Certified bond orders and charges of an eight-site piece of the square lattice in the Hubbard model

The sites, with one orbital each, lie on a square grid:

 1   2   3
 4   5   6
 7   8

The 10 nearest-neighbour bonds are 1–2–3, 4–5–6, 7–8, 1–4, 2–5, 3–6, 4–7 and 5–8. The Hamiltonian is H = −Σ tᵢⱼhᵢⱼ + U Σ nᵢ↑nᵢ↓, where hᵢⱼ = Σσ (c†ᵢσ cⱼσ + h.c.) hops along a bond. The hopping tᵢⱼ is 0.3 on the diagonals 1–5, 2–4, 2–6, 3–5, 4–8, 5–7 and 6–8, and 1 on the other bonds, with U = 3.

Consider the lowest state of this finite lattice model with six electrons and total spin S = Sᶻ = 0, or the equal mixture if there are several. We bound its expectation values of 12 local operators X, such as h₃₆, n₁, n₅↑n₅↓ and S₃·S₆. A bond's order is ⟨hᵢⱼ⟩/2.

Bounds are rounded outwards (lower ones down, upper ones up, after a tiny safety margin that can shift even round values). Ratios and percentages come from the printed numbers.

The one-electron levels are −3.229, −1.414, −0.884, 0.373, 0.600, 1.010, 1.414 and 2.129, so six free electrons close a shell below a gap of 1.257. Site by site, the frontier orbitals are (0.63, 0.30, −0.18, 0.30, −0.15, −0.41, −0.18, −0.41) at −0.884 and (0.09, −0.09, −0.58, −0.09, 0.50, 0.16, −0.58, 0.16) at 0.373. A Lanczos vector of spin 0 over 3136 determinants shows that the lowest singlet has ⟨H⟩ ≤ −8.4641, against −7.6360 for the best determinant found, a correlation energy of 0.8281. So that singlet's ⟨X⟩ lies between the least and greatest values over all moments that obey its ceiling on ⟨H⟩, make ⟨A†B⟩ a positive semidefinite matrix, and have ⟨A†Z⟩ = 0 for Z = Σnᵢ − 6 and the total Sᶻ and S⁺. They are also invariant under spin rotations and the symmetry (2↔4, 3↔7, 6↔8). A and B run over 1, cᵢσ, nᵢ, nᵢ↑nᵢ↓, cᵢ↑cᵢ↓ and the spins Sᵢ and the families below, together with adjoints, spin-rotated images and i ↔ j.

level | added | moments | ⟨H⟩ ≥ | room under the ceiling | room/correlation energy | seconds for all X
1 | nᵢ↓cᵢ↑ on the 8 sites | 164 | −8.9269 | 0.4628 | 56% | 1.4
2 | Sᶻᵢcⱼ↑ + S⁻ᵢcⱼ↓ on the 10 nearest-neighbour bonds | 372 | −8.6983 | 0.2342 | 28% | 2.8
3 | Sᶻᵢcₖ↑ + S⁻ᵢcₖ↓ on the 11 pairs i, k two bonds apart; c†ⱼ↓cᵢ↑cᵢ↓ on the 10 nearest-neighbour bonds; nᵢcⱼ↑ on the 10 nearest-neighbour bonds | 1683 | −8.5382 | 0.0741 | 8.9% | 67
4 | stationarity conditions, ⟨[H, A†B]⟩ = 0, true of any eigenstate, for A and B of the form cᵢ↑ or nᵢ↓cᵢ↑ | 1711 | −8.5367 | 0.0726 | 8.8% | 76

Each end of each interval on ⟨X⟩ has its own verified certificate.

X | free electrons | level 1 | level 2 | level 3 | level 4 | symmetry-averaged trial state
h₁₂ | 1.228 | [0.54, 1.35] | [0.72, 1.30] | [0.931, 1.232] | [1.001, 1.166] | 1.116
h₂₃ | 0.920 | [0.34, 1.41] | [0.50, 1.26] | [0.632, 1.072] | [0.720, 0.987] | 0.833
h₂₅ | 0.635 | [0.08, 1.09] | [0.26, 0.99] | [0.422, 0.854] | [0.527, 0.751] | 0.642
h₃₆ | 1.324 | [0.55, 1.60] | [0.75, 1.50] | [0.963, 1.385] | [1.046, 1.306] | 1.220
h₅₆ | 0.885 | [0.30, 1.27] | [0.45, 1.16] | [0.625, 1.036] | [0.731, 0.950] | 0.838
h₃₆ − h₂₅ | 0.689 | [−0.20, 1.20] | [0.01, 0.99] | [0.260, 0.811] | [0.399, 0.674] | 0.578
n₁ | 0.965 | [0.32, 1.24] | [0.51, 1.15] | [0.679, 1.031] | [0.781, 0.923] | 0.867
n₅ | 0.576 | [0.27, 1.09] | [0.35, 0.92] | [0.458, 0.775] | [0.565, 0.683] | 0.604
n₁↑n₁↓ | 0.233 | [−0.01, 0.31] | [0.00, 0.25] | [0.032, 0.183] | [0.068, 0.129] | 0.104
n₅↑n₅↓ | 0.083 | [−0.01, 0.23] | [0.003, 0.167] | [0.019, 0.115] | [0.045, 0.081] | 0.059
S₂·S₅ | −0.038 | [−0.60, 0.60] | [−0.22, 0.06] | [−0.119, 0.007] | [−0.103, −0.003] | −0.048
S₃·S₆ | −0.164 | [−0.62, 0.62] | [−0.44, −0.04] | [−0.349, −0.137] | [−0.309, −0.164] | −0.251

Level 2 proves that ⟨h₃₆⟩ > ⟨h₂₅⟩. Level 4 proves that the interaction lowers ⟨n₅↑n₅↓⟩. At these digits no level proves that the interaction lowers ⟨S₃·S₆⟩, as in the trial state. Subtracting level 4's intervals of h₃₆ and h₂₅ would give [0.295, 0.779], 1.76 times as wide as bounding the difference itself. Stationarity narrows the intervals by 21% for S₂·S₅ up to 63% for n₅.

A worse trial state raises the ceiling. At level 3 the interval for h₂₅ then grows like this:

ceiling raised by | room | interval | width/√room
0 | 0.0741 | [0.422, 0.854] | 1.6
0.07 | 0.1441 | [0.328, 0.925] | 1.6
0.2 | 0.2741 | [0.201, 1.010] | 1.5
1 | 1.0741 | [−0.244, 1.244] | 1.4

From the first row to the third, the width goes as the room to the power 0.48, near the ½ expected if the least energy at fixed ⟨X⟩ is quadratic in ⟨X⟩.